Temple's bound with a proved gap for a 12-site piece of the triangular lattice in the Hubbard model

The sites, with one orbital each, lie on a triangular grid:

   1   2   3
 4   5   6   7
       8   9  10
    11      12

The 21 nearest-neighbour bonds are 1–2–3, 4–5–6–7, 8–9–10, 1–4, 1–5, 2–5, 2–6, 3–6, 3–7, 5–8, 6–8, 6–9, 7–9, 7–10, 8–11, 9–12 and 10–12. The Hamiltonian is H = −Σ tᵢⱼhᵢⱼ + U Σ nᵢ↑nᵢ↓, where hᵢⱼ = Σσ (c†ᵢσ cⱼσ + h.c.) hops along a bond. The hopping tᵢⱼ is 1.5 on 2–3 and 3–7, and 1 on the other bonds, with U = 8.

With five electrons and total spin 1/2, this finite lattice model has 8,580 multiplets, with energies E₀ ≤ E₁ ≤ …. We bound E₀ from both sides, using only products of the Hamiltonian with vectors.

Bounds are rounded outwards: lower ones (including Temple's ρ) down, and upper ones (the mean energies) up. Differences and percentages come from the printed numbers.

Temple's inequality says that a state with mean energy m and variance σ² gives E₀ ≥ m − σ²/(ρ − m), provided that m < ρ ≤ E₁. It follows from ⟨(H − E₀)(H − ρ)⟩ ≥ 0. A Ritz value for E₁ is an upper bound, so it can't serve as ρ. But the repulsion is positive, so no level Eⱼ falls as U grows, and at U = 0 all are known. The one-electron levels are −4.2840, −2.5616, −1.6890, −1.2050, 0, 0.0461, 0.8693, 1, 1.5616, 1.6161, 2.0256 and 2.6210. Listing their occupations from the lowest up, the free doublets begin:

level | occupations | energy
E₀ | 221 | −15.3802
E₁ | 2201 | −14.8962
E₂ | 212 | −14.5076
E₃–E₄ | 2111 | −14.0236
E₅ | 22001 | −13.6912
E₆ | 220001 | −13.6451
E₇ | 2102 | −13.5396
E₈ | 2021 | −13.1510
E₉ | 2200001 | −12.8219
E₁₀–E₁₁ | 21101 | −12.8186
E₁₂ | 122 | −12.7852
E₁₃–E₁₄ | 211001 | −12.7725
E₁₅ | 22000001 | −12.6912
E₁₆ | 2012 | −12.6670
E₁₇–E₁₈ | 21011 | −12.3346

The free E₁ gives ρ = −14.897, but at U = 8 the best trial state has m = −13.089145, which is above it. So start from E₁₇ ≥ −12.335 and raise U in steps, with the start and the steps planned from the numerical low spectrum up to the final U. Eⱼ ≥ x means that at most j levels lie below x, so finding i of them in a window under x leaves at most j − i below the window, there and at all larger U. Residuals verify each value to 10⁻⁴ (0.7 s in all, without the planning).

U | known | eigenvalues found below that | conclusion
0.55 | E₁₇ ≥ −12.335 | −12.3603, −12.3830, −12.4816, −12.5054, −12.5056, −12.5333, −12.5363, −12.5676 | E₉ ≥ −12.568
1.15 | E₉ ≥ −12.568 | −12.5732 | E₈ ≥ −12.574
2.2 | E₈ ≥ −12.574 | −12.5961, −12.7031, −12.7781 | E₅ ≥ −12.779
3.1 | E₅ ≥ −12.779 | −12.8020, −12.8117 | E₃ ≥ −12.812
4.9 | E₃ ≥ −12.812 | −12.8228 | E₂ ≥ −12.823
7.1 | E₂ ≥ −12.823 | −12.8349 | E₁ ≥ −12.835

So ρ = −12.835 is valid at U = 8, whereas such a chain from E₉ or E₁₅ is estimated to end near −13.04 or −12.98. The trial states are Lanczos vectors grown from the free ground doublet, which has Σ⟨nᵢ↑nᵢ↓⟩ = 2×0.04011 + 2×0.06605 + 0.05368 + 2×0.01842 + 2×0.08904 + 0.04940 + 0.02012 + 0.00029 = 0.55073, and so m ≈ −15.3802 + 8×0.55073. The tridiagonal matrix begins with −10.97, 0.73, 9.65, −0.66, 3.05 on its diagonal and 4.91, 5.61, 7.90, 7.26 beside it. Lehmann's bound is Temple's for the vector of the same Krylov space that makes it highest. Widths are shares of the 2.12 that m gains in all.

Lanczos steps | m ≥ E₀ | σ² | ρ − m | Temple | width | Lehmann | width
0 | −10.974 | 24.1 | −1.861 | no bound | – | no bound | –
1 | −12.758 | 3.67 | −0.077 | no bound | – | no bound | –
2 | −12.9348 | 0.525 | 0.0998 | −18.2 | 248% | −17.7 | 225%
3 | −12.9907 | 0.312 | 0.1557 | −15.00 | 95% | −14.25 | 59%
4 | −13.020 | 0.196 | 0.185 | −14.08 | 50% | −13.56 | 25%
6 | −13.046 | 0.0813 | 0.211 | −13.44 | 19% | −13.19 | 6.8%
8 | −13.060 | 0.0595 | 0.225 | −13.33 | 13% | −13.122 | 2.9%
10 | −13.075 | 0.0562 | 0.240 | −13.31 | 11% | −13.108 | 1.6%
12 | −13.0855 | 0.02144 | 0.2505 | −13.172 | 4.1% | −13.101 | 0.73%
15 | −13.0886 | 0.00280 | 0.2536 | −13.100 | 0.54% | −13.0927 | 0.19%
20 | −13.08913 | 0.000070 | 0.25413 | −13.08941 | 0.013% | −13.08928 | 0.0071%
25 | −13.089145 | 0.00000078 | 0.254145 | −13.089149 | 0.00019% | −13.089148 | 0.00014%

Taking E₀ ≈ −13.089145, after 10 steps the upper bound is off by 0.014 and Temple's by 0.22. The inequality allows the admixed states to sit at ρ, 0.254 above E₀, while their typical excitation energy σ²/(m − E₀) is 0.0562/0.014 ≈ 4.0. The numerical E₁ ≈ −12.705 in place of ρ would narrow Temple's last bracket by a factor of 1.51. Temple's last bound is −13.089149, and Lehmann's best gives −13.089148 ≤ E₀ ≤ −13.089145. This doublet is nondegenerate, with the next at least 0.254145 higher.